4-state Potts model on the simple cubic lattice, with J₁, J₂, J₃ and J₄

The infinite simple cubic lattice consists of the integer points (x, y, z), with metric R² = x² + y² + z². Each site has one of 4 colours s, and H = Σ J δ(sᵢ, sⱼ), counting each pair once, with couplings labelled by symmetry class.

class | R² | example | pairs per site
1 | 1 | (0,0,0) to (1,0,0) | 3
2 | 2 | (0,0,0) to (1,1,0) | 6
3 | 3 | (0,0,0) to (1,1,1) | 4
4 | 4 | (0,0,0) to (2,0,0) | 3

Bound the ground-state energy per site, E₀, for (J₁, J₂, J₃, J₄) = (−6, 2, −1, 4), (6, 5, −2, 5) and (20, 9, −10, 13).

With spatial averages P = ⟨δ(sᵢ, sⱼ)⟩, the energy per site is E = 3J₁P₁ + 6J₂P₂ + 4J₃P₃ + 3J₄P₄. An inequality that holds in every state of a small cluster can be averaged over all the cluster's symmetry images. That makes it a linear constraint on these moments in any configuration, periodic or not. Below, a, b, c, … are the values on a cluster's sites, in order, and brackets give the classes of their pairs. Each step adds a constraint that the last optimum violates, and minimizes E again. The steps were picked from a wider search, with the final certificate known.

For (−6, 2, −1, 4), E = −18P₁ + 12P₂ − 4P₃ + 12P₄. Term by term, E ≥ −22 at the moments (P₁, P₂, P₃, P₄) = (1, 0, 1, 0).
On the straight row a (0,0,0), b (1,0,0), c (2,0,0) [ab, bc in class 1; ac in 4], weights 1, −1, 1 give ⟨Σ N²⟩ = 3 − 4P₁ + 2P₄ ≥ 1, or L₁ = 1 − 2P₁ + P₄ ≥ 0. Here N is the total weight of the sites of one colour, and 4 integers with a given sum have the least Σ N² when as equal as possible. It was −1 at the last optimum; now linear programming gives E ≥ −13 at (1/2, 0, 1, 0).
On the triangle a (0,0,0), b (2,0,0), c (1,1,1) [ac, bc in 3; ab in 4], weights 1, 1, −1 give ⟨Σ N²⟩ = 3 − 4P₃ + 2P₄ ≥ 1, or L₂ = 1 − 2P₃ + P₄ ≥ 0. It was −1; now E ≥ −11 at (1/2, 0, 1/2, 0).
On a (−1,0,0), b (0,0,0), c (1,0,0), d (0,1,0) [ab, bc, bd in 1; ad, cd in 2; ac in 4], weights 1, −1, 1, 1 give ⟨Σ N²⟩ = 4 − 6P₁ + 4P₂ + 2P₄ ≥ 1+1, or L₃ = 1 − 3P₁ + 2P₂ + P₄ ≥ 0. It was −1/2; now E ≥ −8 at (1/2, 1/4, 1/2, 0).
On a (−1,0,0), b (0,0,0), c (1,0,0), d (0,−1,1), e (0,1,1) [ab, bc in 1; bd, be in 2; ad, ae, cd, ce in 3; ac, de in 4], weights −1, 1, −1, 1, 1 give ⟨Σ N²⟩ = 5 − 4P₁ + 4P₂ − 8P₃ + 4P₄ ≥ 1, or L₄ = 1 − P₁ + P₂ − 2P₃ + P₄ ≥ 0. It was −1/4; now E ≥ −15/2 at (1/2, 1/4, 3/8, 0).
On a (−1,0,0), b (0,0,0), c (1,0,0), d (0,1,0), e (0,0,1), f (0,1,1) [ab, bc, bd, be, df, ef in 1; ad, ae, bf, cd, ce, de in 2; af, cf in 3; ac in 4], weights 1, −1, 1, 1, 1, −1 give ⟨Σ N²⟩ = 6 − 12P₁ + 12P₂ − 4P₃ + 2P₄ ≥ 1+1, or L₅ = 2 − 6P₁ + 6P₂ − 2P₃ + P₄ ≥ 0. It was −1/4; now E ≥ −7 at (1/2, 1/4, 1/4, 0).
The certificate is E + 7 = 3L₁ + 2L₅ + 7P₄, in which no term is negative. From above, a search of periodic cells suggests colour 1 at (0,0,0), (3,0,0), (0,3,0), (1,1,1), (2,1,1), (1,2,1), (1,1,2), (0,0,3); colour 2 at (2,1,0), (3,1,0), (0,0,1), (1,0,1), (0,3,1), (1,3,1), (0,0,2), (1,0,2); colour 3 at (0,1,0), (1,1,0), (0,2,0), (1,2,0), (2,0,1), (3,0,1), (0,1,3), (1,1,3); otherwise colour 4, with periods (2,2,2), (2,−2,2), (−2,2,2) (32-site cell). Per cell 48 of 96, 48 of 192, 32 of 128 and 0 of 96 pairs are alike, which matches the optimum, so E₀ = −7.
Relative to the ordering energy (a uniformly random configuration’s energy minus this one’s), 1/2 + 7 = 15/2, the gap went 200%, 80%, 53%, 13%, 6.7%, 0, and dropping one constraint reopens it to 13% (L₁) or 6.7% (L₅). For general couplings the multipliers are (−3J₁ − 9J₂ − 6J₃)/2 on L₁, 3J₂ + 6J₃ on L₃, −2J₃ on L₅ and (3J₁ + 3J₂ − 2J₃ + 6J₄)/2 on P₄. Varying J₃ alone, the proof holds for −1 ≤ J₃ ≤ 0.

For (6, 5, −2, 5), E = 18P₁ + 30P₂ − 8P₃ + 15P₄. With L₁ to L₅, E ≥ −4 at (0, 0, 1/2, 0).
On the centred square a (0,−1,0), b (−1,0,0), c (0,0,0), d (1,0,0), e (0,1,0) [ac, bc, cd, ce in 1; ab, ad, be, de in 2; ae, bd in 4], unit weights give ⟨Σ N²⟩ = 5 + 8P₁ + 8P₂ + 4P₄ ≥ 4+1+1+1, or L₆ = −1 + 4P₁ + 4P₂ + 2P₄ ≥ 0. It was −1; now E ≥ 3/2 at (0, 0, 3/4, 1/2).
On a (−1,0,0), b (0,0,0), c (1,0,0), d (0,1,0), e (0,0,1) [ab, bc, bd, be in 1; ad, ae, cd, ce, de in 2; ac in 4], unit weights give ⟨Σ N²⟩ = 5 + 8P₁ + 10P₂ + 2P₄ ≥ 4+1+1+1, or L₇ = −1 + 4P₁ + 5P₂ + P₄ ≥ 0. It was −1/2; now E ≥ 79/50 at (11/50, 1/50, 41/100, 1/50).
On a (0,−1,0), b (−1,0,0), c (1,0,0), d (0,1,0), e (0,0,1) [ab, ac, ae, bd, be, cd, ce, de in 2; ad, bc in 4], unit weights give ⟨Σ N²⟩ = 5 + 16P₂ + 4P₄ ≥ 4+1+1+1, or L₈ = −1 + 8P₂ + 2P₄ ≥ 0. It was −4/5; now E ≥ 19/10 at (1/10, 1/10, 11/20, 1/10).
On the centred octahedron a (0,0,−1), b (0,−1,0), c (−1,0,0), d (0,0,0), e (1,0,0), f (0,1,0), g (0,0,1) [ad, bd, cd, de, df, dg in 1; ab, ac, ae, af, bc, be, bg, cf, cg, ef, eg, fg in 2; ag, bf, ce in 4], unit weights give ⟨Σ N²⟩ = 7 + 12P₁ + 24P₂ + 6P₄ ≥ 4+4+4+1, or L₉ = −1 + 2P₁ + 4P₂ + P₄ ≥ 0. It was −3/10; now E ≥ 7/2 at (0, 1/4, 1/2, 0).
On the sites of L₄, weights 1, 1, 1, −1, −1 give ⟨Σ N²⟩ = 5 + 4P₁ − 4P₂ − 8P₃ + 4P₄ ≥ 1, or L₁₀ = 1 + P₁ − P₂ − 2P₃ + P₄ ≥ 0. It was −1/4; now E ≥ 4 at (1/6, 1/6, 1/2, 0).
The certificate is E − 4 = 2L₂ + 8L₉ + 2L₁₀ + 3P₄. Take colour 1 at (0,0,0), (0,1,0); colour 2 at (1,1,0), (0,0,1); colour 3 at (0,2,0), (0,3,0); otherwise colour 4, with periods (1,0,1), (1,2,−1), (−1,2,1) (8-site cell). Per cell 4 of 24, 8 of 48, 16 of 32 and 0 of 24 pairs are alike, which matches the optimum, so E₀ = 4.
Relative to the ordering energy, 55/4 − 4 = 39/4, the gap went 82%, 26%, 25%, 22%, 5.1%, 0, and dropping one constraint reopens it to 22% (L₉) or 5.1% (L₁₀). Dropping just L₂ costs nothing. For general couplings the multipliers are 2J₂ − 2J₁ − 2J₃ on L₂, (J₁ + 2J₂)/2 on L₉, 2J₁ − 2J₂ on L₁₀ and (4J₃ + 6J₄ − J₁ − 2J₂)/2 on P₄. Varying J₃ alone, the proof holds for −7/2 ≤ J₃ ≤ −1. Below −7/2 the structure is beaten by colour 1 at (0,0,0); colour 2 at (0,1,0); colour 3 at (1,0,0); otherwise colour 4, with periods (1,1,1), (1,−1,1), (−1,1,1) (4-site cell), with moments (0, 0, 1, 1).

For (20, 9, −10, 13), E = 60P₁ + 54P₂ − 40P₃ + 39P₄. With L₁ to L₁₀, E ≥ −3/2 at (0, 1/4, 3/8, 0).
On a (0,0,0), b (1,0,0), c (2,0,0), d (0,1,0), e (1,1,0), f (2,1,0) [ab, ad, bc, be, cf, de, ef in 1; ae, bd, bf, ce in 2; ac, df in 4; af, cd in a further class 5, with R² = 5], unit weights give ⟨Σ N²⟩ = 6 + 14P₁ + 8P₂ + 4P₄ + 4P₅ ≥ 4+4+1+1, or −2 + 7P₁ + 4P₂ + 2P₄ + 2P₅ ≥ 0. On a (1,0,−1), b (0,−1,0), c (−1,0,0), d (0,0,0), e (0,1,0), f (1,0,1) [bd, cd, de in 1; ad, bc, ce, df in 2; ab, ae, bf, ef in 3; af, be in 4; ac, cf in 5], weights −1, 1, 1, 1, 1, −1 give ⟨Σ N²⟩ = 6 + 6P₁ − 8P₃ + 4P₄ − 4P₅ ≥ 1+1, or 2 + 3P₁ − 4P₃ + 2P₄ − 2P₅ ≥ 0. Adding these two cancels P₅ and leaves 10P₁ + 4P₂ − 4P₃ + 4P₄ ≥ 0, or L₁₁ = 5P₁ + 2P₂ − 2P₃ + 2P₄ ≥ 0. It was −1/4; now E ≥ −6/5 at (1/10, 1/5, 9/20, 0).
The certificate is E + 6/5 = (88/5)L₉ + (94/5)L₁₀ + (6/5)L₁₁ + (1/5)P₄. Take colour 1 at (0,0,0); colour 2 at (0,1,0); colour 3 at (1,0,0); otherwise colour 4, with periods (1,1,1), (1,−1,1), (−1,1,1) (4-site cell). Per cell 0 of 12, 0 of 24, 16 of 16 and 12 of 12 pairs are alike, and the moments are (0, 0, 1, 1), so −6/5 ≤ E₀ ≤ −1. The gap, (1/5)·1 = 1/5, comes from P₄ = 1. The search did not close it.
Relative to the ordering energy, 113/4 + 1 = 117/4, the gap went 1.7%, 0.68%, and dropping one constraint widens it to 11% (L₉), 4.7% (L₁₀) or 1.7% (L₁₁). The simpler choice of colour 1 where x + y − z ≡ 0 mod 3; colour 2 for 1; otherwise colour 3 (3-site cell) has moments (0, 1/2, 1/4, 0), so the certificate's nonzero terms are L₉ = 1 and L₁₁ = 1/2, and it lies (88/5)·1 + (6/5)·(1/2) = 91/5 above the lower bound.

The searches whose results were kept took 0.3 s, with candidate clusters and inequalities already listed.